Where Temple's bound loses for ¹A₁, ³B₂ and ³A₁ in two electrons on three charges 2/3 (isosceles triangle with apex angle 90°, R = 2 bohr)

Two electrons move in the continuum around fixed point charges: X(1) and X(3) are each a distance R from X(2), at an angle of 90°, where R = 2. In atomic units Ĥ = h₁ + h₂ + 1/r₁₂, with h = −∇²/2 − (2/3)/r_X(1) − (2/3)/r_X(2) − (2/3)/r_X(3). Energies omit the Coulomb energy among the centres, 2·(4/9)/2 + (4/9)/2.828 ≈ 0.602. The point group is C2v, with X(1) at (0, 1.41, −0.47), X(2) at (0, 0, 0.94) and X(3) at (0, −1.41, −0.47). In each of the sectors ¹A₁ (totally symmetric), ³B₂ (transforming like y) and ³A₁, the levels are E₀ ≤ E₁ ≤ …, with each multiplet counted once. How is a trial function's residual spread over kinetic energy, and what does weighting it gain?

Bounds are rounded outwards (lower ones and ρ down, upper ones up), and gaps and percentages come from the printed numbers. Gaps, w and w·m are rounded up, and shares of ‖r‖² down.

Certified lower bounds on the levels of h include −0.9096 (1a₁), −0.5523 (1b₂), −0.4642 (2a₁), −0.3273 (3a₁), −0.2408 (4a₁), −0.2351 (2b₂) and −0.2234 (3b₂). Their sums bound the levels of Ĥ, as the repulsion is positive. Bazley's projection, 1/r₁₂ ≥ (Q r₁₂ Q)⁻¹ with Q spanned by the pairs of 39 orbitals, restores part of it:

sector | some low configurations without repulsion | Bazley's E₀ ≥ | Bazley's E₁ ≥
¹A₁ | (1a₁)² −1.8192, 1a₁ 2a₁ −1.3738, 1a₁ 3a₁ −1.2369 | −1.3563 | −1.0339
³B₂ | 1a₁ 1b₂ −1.4619, 1a₁ 2b₂ −1.1447, 1a₁ 3b₂ −1.1330 | −1.1535 | −1.0036
³A₁ | 1a₁ 2a₁ −1.3738, 1a₁ 3a₁ −1.2369, 1a₁ 4a₁ −1.1504 | −1.0806 | −1.0316

For a normalized ψ of K symmetrized correlated Gaussians, λ = ⟨Ĥ⟩ is an upper bound and r = (Ĥ − λ)ψ is the residual. If λ < ρ ≤ E₁, then (Ĥ − E₀)(Ĥ − ρ) ≥ 0, which gives Temple's E₀ ≥ λ − ‖r‖²/(ρ − λ). Even with half its kinetic energy, h is certified to stay above −1.21. So with T the electrons' kinetic energy and any s > 0, Ĥ + c ≥ (T + s)/2 for c = 2.42 + s/2. Dividing the product by Ĥ + c discounts the residual's short wavelengths, and gives the weighted bound E₀ ≥ λ − μ(ρ + c)/(ρ − λ) for a certified μ ≥ 2⟨r|(T + s)⁻¹|r⟩. Both norms are rounded up far enough to cover the rounding of λ.

Both norms come from m(t) = ⟨r|exp(−tT)|r⟩, in which kinetic energies above about 1/t are damped: ‖r‖² = m(0), and μ must be at least 2∫exp(−st)m(t)dt over t > 0. That integrand is convex, so trapezoids overestimate it, and any μ ≥ Σ w·m will do. The weight w is exp(−st) times the lengths of the intervals beside t, with 2/s for the unbounded one. Each sector's first table has m for several bases, and that sum for the largest, all rounded up. Its second compares some smaller bases' gaps with their error, estimated by the height δ of their λ above the best one.

¹A₁ has ρ = −1.034, s = 0.5 and c = 2.67:

t | m, K = 16 | m, K = 64 | m, K = 256 | w | w·m
0 | 0.0613 | 0.0115 | 0.00210 | 2.00×10⁻⁵ | 4.20×10⁻⁸
2×10⁻⁵ | not computed | not computed | 8.84×10⁻⁵ | 0.000100 | 8.84×10⁻⁹
0.0001 | not computed | 0.00262 | 2.96×10⁻⁵ | 0.000480 | 1.43×10⁻⁸
0.0005 | not computed | 0.000934 | 1.03×10⁻⁵ | 0.00190 | 1.96×10⁻⁸
0.002 | 0.0184 | 0.000400 | 4.41×10⁻⁶ | 0.00950 | 4.19×10⁻⁸
0.01 | 0.00578 | 0.000131 | 1.69×10⁻⁶ | 0.0478 | 8.08×10⁻⁸
0.05 | 0.00196 | 3.51×10⁻⁵ | 5.19×10⁻⁷ | 0.186 | 9.66×10⁻⁸
0.2 | 0.000524 | 8.89×10⁻⁶ | 1.22×10⁻⁷ | 0.860 | 1.05×10⁻⁷
1 | 6.37×10⁻⁵ | 8.99×10⁻⁷ | 1.17×10⁻⁸ | 2.92 | 3.42×10⁻⁸

The sum is at most 4.44×10⁻⁷. With μ = 4.44×10⁻⁷ and λ = −1.34411884 the gap is 4.44×10⁻⁷·1.636/0.31011884 ≤ 0.00000235, against Temple's 0.00210/0.31011884 ≤ 0.00678. So E₀ ∈ [−1.34412119, −1.34411884].

K | λ | δ | ‖r‖² | μ | Temple gap/δ | weighted gap/δ
4 | −1.331 | 0.0131 | 0.200 | 0.0274 | 51 | 12
8 | −1.3402 | 0.00392 | 0.124 | 0.00881 | 103 | 12
16 | −1.34349 | 0.000629 | 0.0613 | 0.00158 | 315 | 13
32 | −1.34400 | 0.000119 | 0.0313 | 0.000291 | 848 | 13
64 | −1.344107 | 1.18×10⁻⁵ | 0.0115 | 3.11×10⁻⁵ | 3143 | 14

³B₂ has ρ = −1.004, s = 0.5 and c = 2.67:

t | m, K = 16 | m, K = 64 | m, K = 256 | w | w·m
0 | 0.0622 | 0.0124 | 0.00177 | 2.00×10⁻⁵ | 3.54×10⁻⁸
2×10⁻⁵ | not computed | not computed | 0.000136 | 0.000100 | 1.36×10⁻⁸
0.0001 | not computed | 0.00345 | 3.90×10⁻⁵ | 0.000480 | 1.88×10⁻⁸
0.0005 | not computed | 0.000980 | 1.34×10⁻⁵ | 0.00190 | 2.55×10⁻⁸
0.002 | 0.0224 | 0.000326 | 6.39×10⁻⁶ | 0.00950 | 6.08×10⁻⁸
0.01 | 0.00757 | 0.000112 | 2.60×10⁻⁶ | 0.0478 | 1.25×10⁻⁷
0.05 | 0.00231 | 3.69×10⁻⁵ | 8.46×10⁻⁷ | 0.186 | 1.58×10⁻⁷
0.2 | 0.000658 | 1.03×10⁻⁵ | 2.24×10⁻⁷ | 0.860 | 1.93×10⁻⁷
1 | 9.19×10⁻⁵ | 1.11×10⁻⁶ | 2.27×10⁻⁸ | 2.92 | 6.63×10⁻⁸

The sum is at most 6.97×10⁻⁷. With μ = 6.97×10⁻⁷ and λ = −1.14963072 the gap is 6.97×10⁻⁷·1.666/0.14563072 ≤ 0.00000798, against Temple's 0.00177/0.14563072 ≤ 0.0122. So E₀ ∈ [−1.14963870, −1.14963072].

K | λ | δ | ‖r‖² | μ | Temple gap/δ | weighted gap/δ
1 | −1.085 | 0.0646 | 0.216 | 0.103 | 41 | 33
2 | −1.119 | 0.0306 | 0.197 | 0.0540 | 56 | 26
4 | −1.137 | 0.0126 | 0.146 | 0.0228 | 87 | 23
8 | −1.1444 | 0.00523 | 0.115 | 0.0107 | 157 | 24
32 | −1.14950 | 0.000131 | 0.0269 | 0.000307 | 1411 | 27

³A₁ has ρ = −1.032, s = 0.5 and c = 2.67:

t | m, K = 16 | m, K = 64 | m, K = 256 | w | w·m
0 | 0.0712 | 0.0172 | 0.00295 | 0.000100 | 2.95×10⁻⁷
0.0001 | not computed | not computed | 0.000190 | 0.000500 | 9.50×10⁻⁸
0.0005 | not computed | 0.00406 | 7.04×10⁻⁵ | 0.00190 | 1.34×10⁻⁷
0.002 | not computed | 0.00154 | 3.27×10⁻⁵ | 0.00950 | 3.11×10⁻⁷
0.01 | 0.0186 | 0.000480 | 1.30×10⁻⁵ | 0.0478 | 6.22×10⁻⁷
0.05 | 0.00579 | 0.000156 | 4.66×10⁻⁶ | 0.186 | 8.67×10⁻⁷
0.2 | 0.00189 | 4.90×10⁻⁵ | 1.26×10⁻⁶ | 0.860 | 1.09×10⁻⁶
1 | 0.000237 | 4.81×10⁻⁶ | 1.37×10⁻⁷ | 2.92 | 4.01×10⁻⁷

The sum is at most 3.82×10⁻⁶. With μ = 3.82×10⁻⁶ and λ = −1.077597 the gap is 3.82×10⁻⁶·1.638/0.045597 ≤ 0.000138, against Temple's 0.00295/0.045597 ≤ 0.0647. So E₀ ∈ [−1.077735, −1.077597].

K | λ | δ | ‖r‖² | μ | Temple gap/δ | weighted gap/δ
4 | −1.052 | 0.0256 | 0.154 | 0.0462 | 301 | 148
16 | −1.0752 | 0.00240 | 0.0712 | 0.00502 | 687 | 79

At most 2.72 m(t) of ‖r‖² can lie at kinetic energies T < 1/t, so the rest lies higher. That share is shown for the largest basis, using a lower bound on its ‖r‖². The table also gives the factors by which the error and the two norms fall as K grows, and the enclosure's width relative to the ionization energy (the ion's ground energy, from a separate trial function, less this level's upper bound: −0.909 + 1.344 = 0.435 for ¹A₁, −0.909 + 1.149 = 0.240 for ³B₂, −0.909 + 1.077 = 0.168 for ³A₁).

sector | share of ‖r‖² | K | δ falls by | μ by | ‖r‖² by | width | seconds for the largest basis
¹A₁ | 1 − 2.72·8.84×10⁻⁵/0.00208 ≥ 88% at T > 50000 | 16 → 64 | 53 | 51 | 5.3 | 0.00054% | 43
³B₂ | 1 − 2.72·0.000136/0.00176 ≥ 78% at T > 50000 | 4 → 32 | 96 | 74 | 5.4 | 0.0033% | 47
³A₁ | 1 − 2.72·0.000190/0.00293 ≥ 82% at T > 10000 | 4 → 16 | 11 | 9.2 | 2.2 | 0.082% | 44